The best shape of cluster for the periodic Anderson model on the strained honeycomb lattice at n = 15/8

Spin-½ electrons move on an infinite two-dimensional lattice with sites A and B in each cell. Each site i also has a second orbital, labelled i′. Each cell's bonds, with the far end's cell offset in brackets, are of two types:
  α (zigzag chains): B–A(1,0), B–A(0,1), with t = 1
  β (between chains): A–B, with t = 1.5
Each site has three bonds.

  H = −Σ_bonds t T_ij + Σ_sites [U₂ d_i′ + ε′ n_i′ − v T_ii′],

with T_ij = Σ_σ (c†_iσ c_jσ + h.c.), n_i = n_i↑ + n_i↓ and d_i = n_i↑ n_i↓. Here U₂ = 4, ε′ = −1 and v = 0.75. There are n = 15/8 electrons per site, or 15/4 per cell, and e is the ground-state energy per site.

Which of these clusters of four sites gives the highest lower bound on e? Sites are named by position, so B10 is site B of cell (1,0).
  (a) A01 B01 B10 A11
  (b) B00 A01 B01 A11
  (c) A00 B00 A01 A10
  (d) A00 B00 A01 B01

Bounds are rounded outwards (lower ones down, upper ones up). Gaps come from the printed numbers.

Averaging a ground state over the lattice's symmetries keeps its energy and gives equivalent terms equal means. All sites are equivalent. So if a cluster operator h has the same total coefficient, for each type of term, as one cell of H − μ Σ (n_i + n_i′), then 2e − 3.75μ = ⟨h⟩, which is at least the lowest level λ of h over all sectors of particle number and Sᶻ. Each bound has its own best μ, and a cluster's means refer to a mixture of the lowest states of h with the right density. A cell has two α bonds and one β bond, so with the sites numbered as listed, equal weights are:
cluster | bonds | shape | weight of a bond (α, β) | of a site
(a) | α 24 34, β 12 | path | 1, 1 | 1/2
(b) | α 12 34, β 23 | path | 1, 1 | 1/2
(c) | α 23 24, β 12 | star | 1, 1 | 1/2
(d) | α 23, β 12 34 | path | 2, 1/2 | 1/2

Upper bounds come from trial states. Uncorrelated sites, filled at random so as to minimize just the on-site terms, have energy about −1.8254. A Hartree–Fock state in a tripled cell (local spins up to 0.45 per orbital, hardly any net spin) gives e ≤ −3.0295. Separate strips holding 5/6 of the bonds, in matrix-product states of bond dimension 50, give e ≤ −2.9227. A gap is the distance from a lower bound to −3.0295, relative to the energy −1.8254 + 3.0295 = 1.2041 gained over the uncorrelated sites.

Each bound is at its best μ. N lists the particle numbers in one optimal mixture, with uncertified probabilities.
cluster | equal weights | optimized weights | gap | N | seconds
(a) | −3.7891 | −3.6144 | 49% | 7 (0.50), 8 (0.50) | 25
(b) | −3.6530 | −3.6118 | 48% | 7 (0.50), 8 (0.50) | 8
(c) | −3.5017 | −3.2776 | 21% | 7 (0.582), 8 (0.336), 9 (0.079), others (0.003) | 40
(d) | −3.7498 | −3.6227 | 49% | 7 (0.50), 8 (0.50) | 10

Cluster (c) is best either way. Reweighting helps (c) most, by 0.2241.

The weights of (d), at μ = −0.43, round to
  h = −0.14(T_11′ + T_44′)/2 − 1.36(T_22′ + T_33′)/2 − 2 T_23 − 1.5(T_12 + T_34)/2 + 0.96(d_1′ + d_4′)/2 + 7.04(d_2′ + d_3′)/2 − 0.15(n_1′ + n_4′)/2 − 0.99(n_2′ + n_3′)/2 + 0.2(n_1 + n_4)/2 + 0.66(n_2 + n_3)/2.
With 0, 1, 2, … electrons the lowest levels are about 0.00, −2.19, −4.36, −4.99, −5.37, −5.48, −5.598, −5.634, −5.632, −5.33, −4.93, −4.51, −4.02, −2.02, 0.63, 3.95, 7.44. The proved minimum gives e ≥ [−5.6339 − 0.43 × 3.75]/2 = −3.6232. A separate certificate, not shown, has less rounded coefficients, and its own minimum over all particle numbers gives −3.6227.

The weights of (b), at μ = −0.47, round to
  h = −0.34(T_11′ + T_44′)/2 − 1.16(T_22′ + T_33′)/2 − 2(T_12 + T_34)/2 − 1.5 T_23 + 2.16(d_1′ + d_4′)/2 + 5.84(d_2′ + d_3′)/2 − 0.33(n_1′ + n_4′)/2 − 0.73(n_2′ + n_3′)/2 + 0.36(n_1 + n_4)/2 + 0.58(n_2 + n_3)/2.
The levels are about 0.00, −1.91, −3.81, −4.44, −4.97, −5.19, −5.40, −5.461, −5.461, −4.87, −4.11, −3.15, −2.16, −0.35, 1.96, 4.79, 7.76. The proved minimum gives e ≥ [−5.4613 − 0.47 × 3.75]/2 = −3.6119. A separate certificate with less rounded coefficients gives −3.6118.

For (c), at μ = −0.16, h is the sum over rows of the coefficient times the average of the operators.
operators | equal share | mean at equal shares (uncertified) | optimized coefficient, rounded
T_ii′, total −1.5:
  T_11′ | 1/4 | 0.87 | 0
  T_22′ | 1/4 | 0.29 | −1.5
  T_33′, T_44′ | 1/2 | 1.32 | 0
d_i′, total 8:
  d_1′ | 1/4 | 0.02 | 0
  d_2′ | 1/4 | 0.01 | 8
  d_3′, d_4′ | 1/2 | 0.04 | 0
n_i′, total −1.68:
  n_1′ | 1/4 | 0.86 | 0
  n_2′ | 1/4 | 0.99 | −1.68
  n_3′, n_4′ | 1/2 | 0.82 | 0
n_i, total 0.32:
  n_1 | 1/4 | 0.99 | 0
  n_2 | 1/4 | 0.99 | 0.32
  n_3, n_4 | 1/2 | 1.01 | 0
The terms that leave no choice add −2(T_23 + T_24)/2 − 1.5 T_12.
The levels are about 0.00, −2.93, −5.37, −5.955, −5.955, −5.955, −5.955, −5.955, −5.955, −5.955, −5.955, −5.955, −5.955, −5.955, −4.39, −1.43, 5.28. The proved minimum gives e ≥ [−5.9552 − 0.16 × 3.75]/2 = −3.2776. Equal weights let ⟨T_33′⟩ exceed ⟨T_22′⟩ by 1.03, and the optimum brings both to about 0.64.

The gap 0.2481 of (c) splits among the terms of H by the difference of their uncertified means:
term | coefficient per site | mean in the bound | in the best trial state | part of the gap
T_ii′ | −0.75 | 0.6391 | 0.5630 | 0.057
T_ij on α bonds | −1 | 0.9056 | 0.7705 | 0.135
T_ij on β bonds | −0.75 | 1.3582 | 1.2962 | 0.047
d_i′ | 4 | 0.0165 | 0.0146 | −0.008
n_i′ | −1 | 0.9402 | 0.9231 | 0.017

Two shapes can share H, each adding its own λ. Pairing (c) with (b) gains nothing at this precision. No other pair was tried.

Result: −3.2776 ≤ e ≤ −3.0295, a gap of 21%. The lower bound comes from cluster (c), as worked above.

With U₂ set to zero, the optimized bounds become (a) −3.8846, (b) −3.8837, (c) −3.6104 and (d) −3.8798, so the lead is unchanged.